A wire network of seven cells at flux 1/12 per square

· 1 2 ·
· 3 3 4
5 6 7 ·

Equal digits mark the unit squares of one cell, and thin wires follow the cells' outlines. With f = 1/12 flux quanta per square, bound the lowest eigenvalue λ of (−i d/ds − a)², where a is the vector potential along a wire and junctions are Kirchhoff. In a superconductor, λ sets the Little–Parks shift of Tc.

Bounds are rounded outwards (lower ones down, upper ones up). Percentages come from the printed bounds.

From the picture's lower left corner, the junctions are at A(2, 3), B(1, 2), C(2, 2), D(3, 2), E(1, 1), F(2, 1), G(3, 1), H(1, 0), I(2, 0). A ring of length P whose flux is δ from an integer costs at least (2πδ/P)². Share out each wire's kinetic energy among rings:

cells enclosed | wires | P | flux | level | share | share×level ≥
1 | AB AC BC | 4 | 1/12 | π²/576 | 3/10 | 0.0051
2 | AC AD CD | 4 | 1/12 | π²/576 | 1/5 | 0.0034
4 | DG DG′ | 4 | 1/12 | π²/576 | 1/2 | 0.0085
5 | EH EH′ | 4 | 1/12 | π²/576 | 1/2 | 0.0085
1, 2 | AB AD BC CD | 6 | 1/6 | π²/324 | 1/5 | 0.0060
6, 7 | EF EH FG GI HI | 6 | 1/6 | π²/324 | 1/5 | 0.0060
2, 3, 4 | AC AD BC BE DG′ EF FG | 10 | 1/3 | π²/225 | 1/10 | 0.0043
3, 6, 7 | BC BE CD DG EH GI HI | 8 | 1/3 | π²/144 | 1/5 | 0.0137
5, 6, 7 | EF EH′ FG GI HI | 8 | 1/4 | π²/256 | 1/5 | 0.0077
1, 2, 3, 7 | AB AD BE DG EF FI GI | 10 | 5/12 | π²/144 | 1/10 | 0.0068
1, 3, 4, 7 | AB AC BE CD DG′ EF FI GI | 12 | 5/12 | 25π²/5184 | 1/10 | 0.0047
2, 3, 4, 7 | AC AD BC BE DG′ EF FI GI | 12 | 5/12 | 25π²/5184 | 1/10 | 0.0047
1, 2, 3, 5, 6 | AB AD BE DG EH′ FG FI HI | 12 | 1/2 | π²/144 | 1/5 | 0.0137
1, 3, 4, 6, 7 | AB AC BE CD DG′ EH GI HI | 12 | 1/2 | π²/144 | 1/10 | 0.0068
2, 3, 4, 5, 6 | AC AD BC BE DG′ EH′ FG FI HI | 14 | 1/2 | π²/196 | 1/10 | 0.0050

No wire's shares may exceed 1 in all, and each wire collects share×level from every ring through it. The phase θ is for later.

wire | cells beside it | ℓ | θ = 2πf∫x dy | share used | cost per probability
AB | 1 | 2 | −π/6 | 1 | 0.0051 + 0.0060 + 0.0068 + 0.0047 + 0.0137 + 0.0068 = 0.0431
AC | 1, 2 | 1 | −π/3 | 1 | 0.0051 + 0.0034 + 0.0043 + 0.0047 + 0.0047 + 0.0068 + 0.0050 = 0.0340
AD | 2 | 2 | −π/2 | 1 | 0.0034 + 0.0060 + 0.0043 + 0.0068 + 0.0047 + 0.0137 + 0.0050 = 0.0439
BC | 1, 3 | 1 | 0 | 1 | 0.0051 + 0.0060 + 0.0043 + 0.0137 + 0.0047 + 0.0050 = 0.0388
BE | 3 | 1 | −π/6 | 1 | 0.0043 + 0.0137 + 0.0068 + 0.0047 + 0.0047 + 0.0137 + 0.0068 + 0.0050 = 0.0597
CD | 2, 3 | 1 | 0 | 4/5 | 0.0034 + 0.0060 + 0.0137 + 0.0047 + 0.0068 = 0.0346
DG | 3, 4 | 1 | −π/2 | 1 | 0.0085 + 0.0137 + 0.0068 + 0.0137 = 0.0427
DG′ | 4 | 3 | −2π/3 | 1 | 0.0085 + 0.0043 + 0.0047 + 0.0047 + 0.0068 + 0.0050 = 0.0340
EF | 3, 6 | 1 | 0 | 4/5 | 0.0060 + 0.0043 + 0.0077 + 0.0068 + 0.0047 + 0.0047 = 0.0342
EH | 5, 6 | 1 | −π/6 | 1 | 0.0085 + 0.0060 + 0.0137 + 0.0068 = 0.0350
EH′ | 5 | 3 | 0 | 1 | 0.0085 + 0.0077 + 0.0137 + 0.0050 = 0.0349
FG | 3, 7 | 1 | 0 | 4/5 | 0.0060 + 0.0043 + 0.0077 + 0.0137 + 0.0050 = 0.0367
FI | 6, 7 | 1 | −π/3 | 3/5 | 0.0068 + 0.0047 + 0.0047 + 0.0137 + 0.0050 = 0.0349
GI | 7 | 2 | −π/2 | 1 | 0.0060 + 0.0137 + 0.0077 + 0.0068 + 0.0047 + 0.0047 + 0.0068 = 0.0504
HI | 6 | 1 | 0 | 1 | 0.0060 + 0.0137 + 0.0077 + 0.0137 + 0.0068 + 0.0050 = 0.0529

The cheapest wire bounds the whole, so λ ≥ 0.0340, set by AC and DG′. From above, London's trial state has constant modulus. If its phase winds (0, 0, 0, 0, 0, 0, 0) times around the cells, its loop currents 2πj obey Kirchhoff's equations, with lengths as resistances and winding − flux as the source:

4j₁ − j₂ − j₃ = −1/12
−j₁ + 4j₂ − j₃ = −1/12
−j₁ − j₂ + 6j₃ − j₄ − j₆ − j₇ = −1/6
−j₃ + 4j₄ = −1/12
4j₅ − j₆ = −1/12
−j₃ − j₅ + 4j₆ − j₇ = −1/12
−j₃ − j₆ + 4j₇ = −1/12

Thus j ≈ (−0.05122, −0.05122, −0.07033, −0.03842, −0.03604, −0.06083, −0.05362), and Σj×(right side) ≈ 0.03600. Times 4π², over the total length 22, this gives λ ≤ 0.06461. The windings (0, 0, 1, 0, 0, 0, 0) give the next-lowest value, 0.2213.

Solving on each wire gives an exact count. The levels below k² number Σ⌊kℓ/π⌋ plus the negative pivots of the Hermitian matrix with diagonal Σ cot kℓ and off-diagonals −Σexp(iθ)/sin kℓ.

Here every kℓ is below π, so only the pivots count.

k | pivots, A to I | count
0.2526 | 7.49, 8.99, 6.72, 5.97, 9.55, 9.95, 3.91, 4.82, 0.00050 | 0
0.2527 | 7.49, 8.98, 6.71, 5.97, 9.55, 9.94, 3.91, 4.82, −0.0040 | 1

The count gives 0.063806 ≤ λ ≤ 0.063858. The rings reach 53% of that upper bound, and London's exceeds it by 1.2%.

The three methods at this and other fields:

flux f | rings' bound, best shares | λ | London's bound | windings
1/20 | 0.0127 | 0.0231 to 0.0232 | 0.0233 | (0, 0, 0, 0, 0, 0, 0)
1/12 | 0.0354 | 0.063806 to 0.063858 | 0.0647 | (0, 0, 0, 0, 0, 0, 0)
1/10 | 0.0500 | 0.0912 to 0.0913 | 0.0931 | (0, 0, 0, 0, 0, 0, 0)
1/5 | 0.0850 | 0.166 to 0.167 | 0.176 | (0, 0, 1, 0, 0, 0, 0)
3/10 | 0.124 | 0.310 to 0.311 | 0.338 | (0, 0, 1, 0, 0, 0, 0)
2/5 | 0.0915 | 0.412 to 0.413 | 0.496 | (0, 0, 1, 0, 0, 1, 0)
1/2 | 0.154 | 0.456 to 0.457 | 0.552 | (0, 1, 1, 0, 1, 0, 1)